Electron capture from He⁺ (n = 3) into Na¹⁰⁺ (n = 13)

An electron in ℝ³ has H = −½Δ − 11/r_A − 2/r_B in atomic units, with A and B fixed R apart. In ξ = (r_A+r_B)/R and η = (r_B−r_A)/R, the level 15tσ of NaHe¹²⁺ has axial angular momentum m = 0, no node in ξ and 14 nodes in η, and 16uσ has one more in η (the names are those of the united atom). How close do their energies E come for 50 ≤ R ≤ 80?

Bounds are rounded outwards (lower ones down, upper ones up). Percentages and the tables' bounds on the gap come from the printed numbers.

A's n = 13 parabolic state with n₁ = 0, n₂ = 12 has E ≈ −0.3580 − 2/R − 468/(11R²) − 972.1/R³, and B's n = 3 state with n₂ = 2 has E ≈ −2/9 − 11/R − 99/(2R²) − 198/R³. To order 1/R these uncertified curves meet at 9/(413/3042) = 66.3, and with all their terms at 65.8. Their combinations have 12 + 2 = 14 or 15 nodes in η.

With E = −2p²/R², 2r_Ar_B(H−E) is the sum of X = −∂(ξ²−1)∂ + p²(ξ²−1) − 13Rξ on ξ > 1 and Y = −∂(1−η²)∂ + p²(1−η²) − 9Rη on |η| < 1. Both levels use X's lowest eigenvalue α, with Y's 15th or 16th β. Those never coincide, so 15tσ and 16uσ can't cross. As α + β grows with p and vanishes at a level, the level is above a trial energy exactly when α + β > 0 there. On Laguerre and Legendre series, X and Y are diagonal plus a sum of squares. Dropping the squares beyond a cut gives exact floors under α and β, and zeroing the coefficients beyond it gives ceilings.
At R = 64.8165 and p = 29.1674, 15tσ has α ≤ −799.7227 and β ≤ 799.7205, so α + β ≤ −0.0022, and 16uσ has α ≥ −799.7228 and β ≥ 799.7236, so α + β ≥ 0.0008. In Y, 850.7(1−η²) − 583.3η crests at η = −0.34 with the value 950.7, 151.0 above 15tσ's β ≈ 799.7, so the electron has to tunnel from B to A.

At 64.8165, cuts at N Laguerre and L Legendre terms give:
N | L | 15tσ | 16uσ | apart by at least | time
3 | 33 | [−0.674, −0.404] | [−0.631, −0.377] | overlap | 20 ms
3 | 36 | [−0.474, −0.404] | [−0.413, −0.394] | overlap | 20 ms
3 | 39 | [−0.4103, −0.4049] | [−0.4053, −0.4032] | overlap | 20 ms
3 | 42 | [−0.40541, −0.40499] | [−0.40530, −0.40490] | overlap | 30 ms
4 | 46 | [−0.4050037, −0.4050014] | [−0.4050003, −0.4049980] | 0.0000011 | 30 ms
5 | 50 | [−0.40500170, −0.40500168] | [−0.40499833, −0.40499831] | 0.00000335 | 30 ms

From 50 to 80 the two trade places. The last column has each one's probability (uncertified) of being on B's side of the crest in Y's potential.
R | 15tσ | 16uσ | gap ≤ | on B
50 | [−0.466, −0.465] | [−0.434, −0.433] | 0.033 | >0.99, 0.03
64.812 | [−0.4050141, −0.4050140] | [−0.4050049, −0.4050048] | 9.3×10⁻⁶ | 0.97, 0.03
64.815 | [−0.4050054, −0.4050053] | [−0.4050010, −0.4050009] | 4.5×10⁻⁶ | 0.82, 0.18
64.8165 | [−0.405001683, −0.405001682] | [−0.404998314, −0.404998313] | 3.37×10⁻⁶ | 0.50, 0.50
64.818 | [−0.4049991, −0.4049990] | [−0.4049947, −0.4049946] | 4.5×10⁻⁶ | 0.18, 0.82
64.82 | [−0.4049965, −0.4049964] | [−0.4049890, −0.4049889] | 7.6×10⁻⁶ | 0.05, 0.95
80 | [−0.393, −0.392] | [−0.369, −0.368] | 0.025 | <0.01, >0.99

A table says nothing between its rows, but the product RE falls as R grows, by the virial theorem. So on a stretch [x, y] the gap is at least (y × 16uσ's floor at y − x × 15tσ's ceiling at x)/y. For instance,
on [75.5, 80], (75.5×0.395 − 80×0.369)/80 ≥ 0.00378;
on [72.4, 75.5], (72.4×0.397 − 75.5×0.378)/75.5 ≥ 0.00269;
on [70.2, 72.4], (70.2×0.399 − 72.4×0.385)/72.4 ≥ 0.00187;
on [64.81665, 64.81691], (64.81665×0.4050013 − 64.81691×0.4049975)/64.81691 ≥ 2.17×10⁻⁶;
on [64.81639, 64.81665], (64.81639×0.4050019 − 64.81665×0.404998)/64.81665 ≥ 2.27×10⁻⁶;
on [64.81613, 64.81639], (64.81613×0.4050024 − 64.81639×0.4049986)/64.81639 ≥ 2.17×10⁻⁶;
on [52.5, 56.4], (52.5×0.452 − 56.4×0.418)/56.4 ≥ 0.00274;
on [50, 52.5], (50×0.465 − 52.5×0.426)/52.5 ≥ 0.0168.
63 stretches prove a gap of at least 2.00×10⁻⁶, 89 stretches (3.2 s) prove 3.10×10⁻⁶, and 149 stretches (5.6 s) prove 3.32×10⁻⁶. So the least gap is in [3.32×10⁻⁶, 3.37×10⁻⁶], which fixes it to 1.5%; its top end is 0.0015% of He⁺'s n = 3 binding energy.

The slopes of the two series differ by 9/R² + 13.9/R³ − 2322/R⁴ = 0.00206 at R = 64.8. With that, Landau–Zener theory (no bound) gives even odds of capture in one passage at the radial speed π(3.37×10⁻⁶)²/(2 ln 2 × 0.00206) = 1.2×10⁻⁸.